Temple and Schur bounds for Cu₄Ni as an edge-capped square

Sites 1, 2, 3, 4 are Cu²⁺ (s = 1/2); site 5 is Ni²⁺ (s = 1). H = Σ J Sᵢ·Sⱼ over 6 bonds (model values, cm⁻¹):
J = 50 on 1–4
J = 40 on 2–3
J = 20 on 1–5, 2–5
J = 10 on 1–2, 3–4
Bound E(S), the lowest energy of total spin S, and find the ground state's spin.

Bounds are rounded outwards (lower ones down, upper ones up), and the squared elements w and the terms of Schur's sum are rounded up. Errors and differences come from the printed numbers.

With S(…) summing spins, H is H₀ = 50 S₁·S₄ + 20 S₂·S(3,5) plus V = 10 S₁·S₂ + 20 S₁·S₅ + 20 S₂·S₃ + 10 S₃·S₄. If S(1,4), S(3,5) and S(2,3,5) have spins a, b and c, H₀ has Kambe's levels ε = 25 a(a+1) − 10 b(b+1) + 10 c(c+1) − 45. Piece by piece,
  10 S₂·S(1,3) ≥ −10×(1/2)×(1 + 1) = −10
  10 S₃·S(2,4) ≥ −10×(1/2)×(1 + 1) = −10
  20 S₁·S₅ ≥ −20×(1/2)×(1 + 1) = −20
Pairs in several pieces get their full J: 2×10 = 20 on 2–3. So V ≥ −10 − 10 − 20 = −40.

By Weyl, a sector's nth level is at least its nth ε − 40; ρ is this bound for n = 2. Its first Kambe state has ⟨H⟩ = η ≥ E, where each bond of V adds J × projection factors × the dot product of the groups it joins. V's squared elements w to other states follow from 6j symbols, and only nonzero ones are listed. Temple gives E ≥ η − Σw/(ρ − η) if η < ρ. The Schur complement gives E ≥ L if L < ρ and Σ w/(ε − 40 − L) ≤ η − L.

S = 1, 6 multiplets: (a, b, c) = (0, 3/2, 1) at ε = −62.5, (0, 1/2, 1) at −32.5, (1, 3/2, 1) at −12.5, (1, 1/2, 0) at −2.5, …
  η = −62.5 + 0 + 0 + 20×(1/3)×(−5/4) + 0 = −425/6, between −70.834 and −70.833, and ρ = −72.5.
  To (0, 1/2, 1) at −32.5: w = 20²×2/9 < 88.89
  To (1, 3/2, 1) at −12.5: w = (3×10 − 10×20 + 5×10)²×1/288 = 50
  To (1, 1/2, 0) at −2.5: w = (20 + 10)²×1/18 = 50
  To (1, 1/2, 1) at 17.5: w = (20 + 10)²×1/36 = 25
  Temple fails, as η ≥ ρ.
  Schur: L = −82.79 works, as 88.89/10.29 + 50/30.29 + 50/40.29 + 25/60.29 ≤ 8.639 + 1.651 + 1.242 + 0.415 = 11.947 ≤ 11.956.

S = 0, 3 multiplets: (a, b, c) = (0, 1/2, 0) at ε = −52.5, (1, 3/2, 1) at −12.5, (1, 1/2, 1) at 17.5.
  η = −52.5 + 0 + 0 + 20×(−1/3)×(−3/4) + 0 = −47.5, and ρ = −52.5.
  To (1, 3/2, 1) at −12.5: w = (20 + 10)²×1/6 = 150
  To (1, 1/2, 1) at 17.5: w = (3×10 − 4×20 − 10)²×1/48 = 75
  Temple fails, as η ≥ ρ.
  Schur: L = −63.27 works, as 150/10.77 + 75/40.77 ≤ 13.928 + 1.84 = 15.768 ≤ 15.77.

S = 2, 4 multiplets: (a, b, c) = (0, 3/2, 2) at ε = −22.5, (1, 3/2, 1) at −12.5, (1, 1/2, 1) at 17.5, (1, 3/2, 2) at 27.5.
  η = −22.5 + 0 + 0 + 20×(1/3)×(3/4) + 0 = −17.5, and ρ = −52.5.
  To (1, 1/2, 1) at 17.5: w = (20 + 10)²×1/12 = 75
  To (1, 3/2, 2) at 27.5: w = (10 + 2×20 − 10)²×3/32 = 150
  Temple fails, as η ≥ ρ.
  Schur: L = −52.51 works, as 75/30.01 + 150/40.01 ≤ 2.5 + 3.75 = 6.25 ≤ 35.01. Only L < ρ stops L from rising, although V doesn't couple the first state to the second.

Diagonalization certifies −76.361 ≤ E(1) ≤ −76.360. Errors from that upper end, relative to η − E ≈ −70.833 + 76.36 = 5.527, with Schur and Ritz keeping the lowest Kambe states exactly:
  Weyl: ≥ −102.5 (473%)
  1 state: ≥ −82.79 (116%), ≤ −70.833 (100%)
  2 states: ≥ −78.01 (30%), ≤ −73.11 (59%)
  3 states: ≥ −77.81 (26%), ≤ −74.57 (32%)
  5 states: ≥ −76.401 (0.74%), ≤ −76.25 (2.0%)
With the true second level, about −40.93, in place of ρ, Temple's formula would give −70.833 − 213.89/29.903 ≈ −77.99, an error of 29%.

For other spins Weyl gives E(3) ≥ −12.5 from (1, 3/2, 2). So S = 1 is lowest, by between −63.27 + 76.36 = 13.09 and −47.5 + 76.361 = 28.861 cm⁻¹.